An expectation value from energy bounds for a hindered plane rotor

(a) A plane rotor has H = −d²/dθ² + V with V = cos θ − cos 2θ, on 2π-periodic functions and in units of its rotational constant. E₀ is its lowest energy. Enclose ⟨cos²θ⟩₀, the average in the eigenstate of energy E₀.
(b) As in (a), with V = 2 cos θ − cos 2θ.
(c) As in (a), with V = 4 cos θ − cos 2θ.

Bounds are rounded outwards (lower ones down, upper ones up). Gaps and percentages come from the rounded numbers as printed.

(a) The ground state has no node, so work among states even in θ. With c = cos θ ∈ [−1, 1], V = −2c² + c + 1.

If H + λO ≥ e, then E₀ + λ⟨O⟩₀ ≥ e. With an upper bound on E₀, each sign of λ bounds ⟨O⟩₀ from one side. Here O = c². Take ψ = 1 − 3c/2 + c², so that ψ′ = (3/2 − 2c) sin θ. Averaging over the normalized measure, ⟨cⁿ⁺²⟩/⟨cⁿ⟩ = (n + 1)/(n + 2) and odd moments vanish, so ⟨c²⟩ = 1/2, ⟨c⁴⟩ = 3/8 and ⟨c⁶⟩ = 5/16. Then
  norm = ⟨c⁴ − 3c³ + 17c²/4 − 3c + 1⟩ = 3/8 + 17/8 + 1 = 7/2
  kinetic = ⟨−4c⁴ + 6c³ + 7c²/4 − 6c + 9/4⟩ = −3/2 + 7/8 + 9/4 = 13/8
  potential = ⟨−2c⁶ + 7c⁵ − 21c⁴/2 + 29c³/4 − 3c²/4 − 2c + 1⟩ = −5/8 − 63/16 − 3/8 + 1 = −63/16
and E₀ ≤ (13/8 − 63/16)/(7/2) = −37/56 < −0.660.

For real W(θ), integrating ‖ψ′ + Wψ‖² by parts gives H = A†A + U, with A = d/dθ + W and U = V + W′ − W². As A†A ≥ 0, H ≥ inf U, and a number lies under U if the difference can be written with no negative term.

With λ = 3/2, V becomes −c²/2 + c + 1. For W = −(4/5) sin θ,
  W′ = −4c/5 and W² = 16/25 − 16c²/25
  U = 7c²/50 + c/5 + 9/25
  U − 101/350 = 7c²/50 + c/5 + 1/14 = (7/50)(c + 5/7)² ≥ 0
so H + (3/2)O ≥ 101/350 > 0.288. Hence ⟨O⟩₀ ≥ (101/350 + 37/56)/(3/2) = 443/700 > 0.632.

With λ = −3/2, V becomes −7c²/2 + c + 1. For W = (7c/10 − 1) sin θ,
  W′ = 7c²/5 − c − 7/10 and W² = −49c⁴/100 + 7c³/5 − 51c²/100 − 7c/5 + 1
  U = 49c⁴/100 − 7c³/5 − 159c²/100 + 7c/5 − 7/10
  U + 77/40 = (c + 5/6)²[(1 − c)(259/150 − 49c/100) + 91/2448] + (1/3060)(c − 7/12)² ≥ 0
so H − (3/2)O ≥ −77/40 = −1.925. Hence ⟨O⟩₀ ≤ (−77/40 + 37/56)/(−3/2) = 59/70 < 0.843.

So 0.632 ≤ ⟨cos²θ⟩₀ ≤ 0.843, a gap of 70% of the observable's standard deviation (0.302). Numerically (uncertified) ⟨cos²θ⟩₀ ≈ 0.6997. On the same scale the lower bound misses it by 22%, and the upper by 47%.

(b) With c = cos θ ∈ [−1, 1], V = −2c² + 2c + 1.

Take ψ = 1 − 2c + c², so that ψ′ = (2 − 2c) sin θ. Averaging over the normalized measure, ⟨cⁿ⁺²⟩/⟨cⁿ⟩ = (n + 1)/(n + 2) and odd moments vanish, so ⟨c²⟩ = 1/2, ⟨c⁴⟩ = 3/8 and ⟨c⁶⟩ = 5/16. Then
  norm = ⟨c⁴ − 4c³ + 6c² − 4c + 1⟩ = 3/8 + 3 + 1 = 35/8
  kinetic = ⟨−4c⁴ + 8c³ − 8c + 4⟩ = −3/2 + 4 = 5/2
  potential = ⟨−2c⁶ + 10c⁵ − 19c⁴ + 16c³ − 4c² − 2c + 1⟩ = −5/8 − 57/8 − 2 + 1 = −35/4
and E₀ ≤ (5/2 − 35/4)/(35/8) = −10/7 < −1.428.

With λ = 2, V becomes 2c + 1. For W = (−c/5 − 11/10) sin θ,
  W′ = −2c²/5 − 11c/10 + 1/5 and W² = −c⁴/25 − 11c³/25 − 117c²/100 + 11c/25 + 121/100
  U = c⁴/25 + 11c³/25 + 77c²/100 + 23c/50 − 1/100
  U + 1/10 = (c + 1)(c + 1/2)²(c/25 + 9/25) ≥ 0
so H + 2O ≥ −1/10 = −0.1. Hence ⟨O⟩₀ ≥ (−1/10 + 10/7)/2 = 93/140 > 0.664.

With λ = −2, V becomes −4c² + 2c + 1. For W = −2 sin θ,
  W′ = −2c and W² = 4 − 4c²
  U = −3
so H − 2O ≥ −3. Hence ⟨O⟩₀ ≤ (−3 + 10/7)/(−2) = 11/14 < 0.786.

So 0.664 ≤ ⟨cos²θ⟩₀ ≤ 0.786, a gap of 44% of the observable's standard deviation (0.278). Numerically (uncertified) ⟨cos²θ⟩₀ ≈ 0.7374. On the same scale the lower bound misses it by 26%, and the upper by 17%.

(c) With c = cos θ ∈ [−1, 1], V = −2c² + 4c + 1.

Take ψ = 1 − 3c + 2c², so that ψ′ = (3 − 4c) sin θ. Averaging over the normalized measure, ⟨cⁿ⁺²⟩/⟨cⁿ⟩ = (n + 1)/(n + 2) and odd moments vanish, so ⟨c²⟩ = 1/2, ⟨c⁴⟩ = 3/8 and ⟨c⁶⟩ = 5/16. Then
  norm = ⟨4c⁴ − 12c³ + 13c² − 6c + 1⟩ = 3/2 + 13/2 + 1 = 9
  kinetic = ⟨−16c⁴ + 24c³ + 7c² − 24c + 9⟩ = −6 + 7/2 + 9 = 13/2
  potential = ⟨−8c⁶ + 40c⁵ − 70c⁴ + 52c³ − 13c² − 2c + 1⟩ = −5/2 − 105/4 − 13/2 + 1 = −137/4
and E₀ ≤ (13/2 − 137/4)/9 = −37/12 < −3.083.

With λ = 3, V becomes c² + 4c + 1. For W = (−13c/30 − 22/15) sin θ,
  W′ = −13c²/15 − 22c/15 + 13/30 and W² = −169c⁴/900 − 286c³/225 − 589c²/300 + 286c/225 + 484/225
  U = 169c⁴/900 + 286c³/225 + 629c²/300 + 284c/225 − 323/450
  U + 39/40 = (c + 1/2)²[(c + 1)(169c/900 + 403/450) + 1/48] + (1/20)(c + 3/4)² ≥ 0
so H + 3O ≥ −39/40 = −0.975. Hence ⟨O⟩₀ ≥ (−39/40 + 37/12)/3 = 253/360 > 0.702.

With λ = −3, V becomes −5c² + 4c + 1. For W = −(29/12) sin θ,
  W′ = −29c/12 and W² = 841/144 − 841c²/144
  U = 121c²/144 + 19c/12 − 697/144
  U + 11173/2000 = 121c²/144 + 19c/12 + 1679/2250 = (121/144)(c + 114/121)² + 193/544500 ≥ 0
so H − 3O ≥ −11173/2000 > −5.587. Hence ⟨O⟩₀ ≤ (−11173/2000 + 37/12)/(−3) = 15019/18000 < 0.835.

So 0.702 ≤ ⟨cos²θ⟩₀ ≤ 0.835, a gap of 54% of the observable's standard deviation (0.248). Numerically (uncertified) ⟨cos²θ⟩₀ ≈ 0.7771. On the same scale the lower bound misses it by 30%, and the upper by 23%.